The first electron miniband of a nonpolar ZnO/MgZnO superlattice with eight layers in 16.1 nm

At zero in-plane momentum, an electron's envelope u(z) has H = −(d/dz) p (d/dz) + V, with p = (38.1/m) meV nm² for a relative mass m. These model layers repeat without end:

layer | material | d (nm) | V (meV) | m
1 | Mg0.3Zn0.7O | 0.5 | 420 | 0.3
2 | ZnO | 4 | 0 | 0.24
3 | Mg0.3Zn0.7O | 0.8 | 420 | 0.3
4 | ZnO | 3.5 | 0 | 0.24
5 | Mg0.3Zn0.7O | 0.8 | 420 | 0.3
6 | ZnO | 3 | 0 | 0.24
7 | Mg0.3Zn0.7O | 0.5 | 420 | 0.3
8 | ZnO | 3 | 0 | 0.24

Enclose miniband 1 for all Bloch vectors, in meV.

All bounds are rounded outwards (lower ones down, upper ones up). Widths, gaps and percentages come from the printed bounds.

A free (Neumann) cut lets u jump, so it can only lower the levels. A hard (Dirichlet) one forces u = 0, and can only raise them. Neither leaves any dependence on the Bloch vector. Cutting all eight interfaces leaves boxes with levels V + p(jπ/d)², from j = 0 if free and j = 1 if hard. Here p ≈ 127, 158.75, 127, 158.75, 127, 158.75, 127, 158.75 and pπ²/d² ≈ 5014, 97.9, 1958, 128, 1958, 174, 5014, 174. Rounded outwards, the free levels start 0, 0 and the hard ones 98, 128.

Cutting through the middles of layers 1, 3, 5 and 7 leaves four wells.

between layers | lowest free levels ≥ | lowest hard levels ≤
1 and 3 | 36.5, 161.7 | 70.4, 282.3
3 and 5 | 48.9 | 82.8
5 and 7 | 51.9 | 113.5
7 and 1 | 45.5 | 122.1

Sorted, these put miniband 1 in [36.5, 70.4] and miniband 2 above 45.5, which doesn't separate them.

Each level is certified by a count. A layer's solution with end values u and w gives ⟨H − E⟩ = a(u² + w²) − 2buw, where q = √(|E − V|/p), a = pq cot qd and b = pq/sin qd (hyperbolic if E < V). Adding these forms gives an exact Schur complement, a cyclic matrix in which neighbouring interfaces couple by −b (the last by +b if u is antiperiodic). So the levels below E number Σ ⌊qd/π⌋, over layers with E > V, plus that matrix's negative pivots (Wittrick–Williams).

By Floquet theory the bottom of miniband 1 is the first periodic level. At E = 42.6, with p and q unrounded in the later columns:

layer | E − V | q | qd | a | b
1 | −377.4 | 1.7238 | 0.862 | 313.99 | 225.08
2 | 42.6 | 0.5180 | 2.072 | −45.06 | 93.77
3 | −377.4 | 1.7238 | 1.379 | 248.57 | 117.72
4 | 42.6 | 0.5180 | 1.813 | −20.32 | 84.71
5 | −377.4 | 1.7238 | 1.379 | 248.57 | 117.72
6 | 42.6 | 0.5180 | 1.554 | 1.38 | 82.25
7 | −377.4 | 1.7238 | 0.862 | 313.99 | 225.08
8 | 42.6 | 0.5180 | 1.554 | 1.38 | 82.25

From the interface before layer 1, the diagonal is 315.37, 268.93, 203.51, 228.25, 228.25, 249.95, 315.37, 315.37 and the corner entry −82.25. These rounded entries have pivots 315, 108, 122, 115, 166, 166, 275, 2.6, of the same signs as the exact ones, so the count is 0 + 0 = 0 and the bottom is above 42.6.

The top of miniband 1 is the first antiperiodic level. At E = 44:

layer | E − V | q | qd | a | b
1 | −376 | 1.7206 | 0.860 | 313.78 | 225.18
2 | 44 | 0.5265 | 2.106 | −49.54 | 97.16
3 | −376 | 1.7206 | 1.377 | 248.27 | 117.85
4 | 44 | 0.5265 | 1.843 | −23.30 | 86.76
5 | −376 | 1.7206 | 1.377 | 248.27 | 117.85
6 | 44 | 0.5265 | 1.579 | −0.72 | 83.58
7 | −376 | 1.7206 | 0.860 | 313.78 | 225.18
8 | 44 | 0.5265 | 1.579 | −0.72 | 83.58

From the interface before layer 1, the diagonal is 313.06, 264.24, 198.73, 224.97, 224.97, 247.55, 313.06, 313.06 and the corner entry 83.58. These rounded entries have pivots 313, 102, 106, 94.5, 145, 152, 267, −4.1, of the same signs as the exact ones, so the count is 0 + 1 = 1 and the top is below 44.

Bisecting on the same count gives the levels for each choice of cut:

cut at | bottom ≥ | top ≤ | excess over the last row's width | time
every interface | 0 | 98 | 7617% | –
every barrier | 36.5 | 70.4 | 2569% | 0.2 s
middle of layer 1 only | 39.6 | 53.0 | 955% | 0.1 s on average
middle of layer 2 only | 40.6 | 54.4 | 987% | –
middle of layer 3 only | 40.83 | 47.74 | 444% | –
middle of layer 4 only | 42.19 | 44.68 | 96% | –
middle of layer 5 only | 42.63 | 43.95 | 3.9% | –
middle of layer 6 only | 42.16 | 44.27 | 66% | –
middle of layer 7 only | 41.77 | 45.33 | 180% | –
middle of layer 8 only | 41.07 | 47.84 | 433% | –
no cut | 42.66 | 43.93 | – | 0.1 s

The free cut in layer 1 loses about 3.1 at the bottom. Adding γu² just after it and subtracting γu² just before it changes nothing in the uncut crystal, but makes the bound 41.51 at γ = 19, 42.66 at γ = 38 and 33.10 at γ = 75 meV nm. These γ are chosen from the uncut crystal's edge state, as about half, once and twice its p(du/dz)/u ≈ 37.6 there.

With no cut, the bottom is also at most 42.67 and the top at least 43.92, so the width lies in [1.25, 1.27]. Miniband 2 starts in [54.71, 54.72], so the gap above lies in [10.78, 10.80].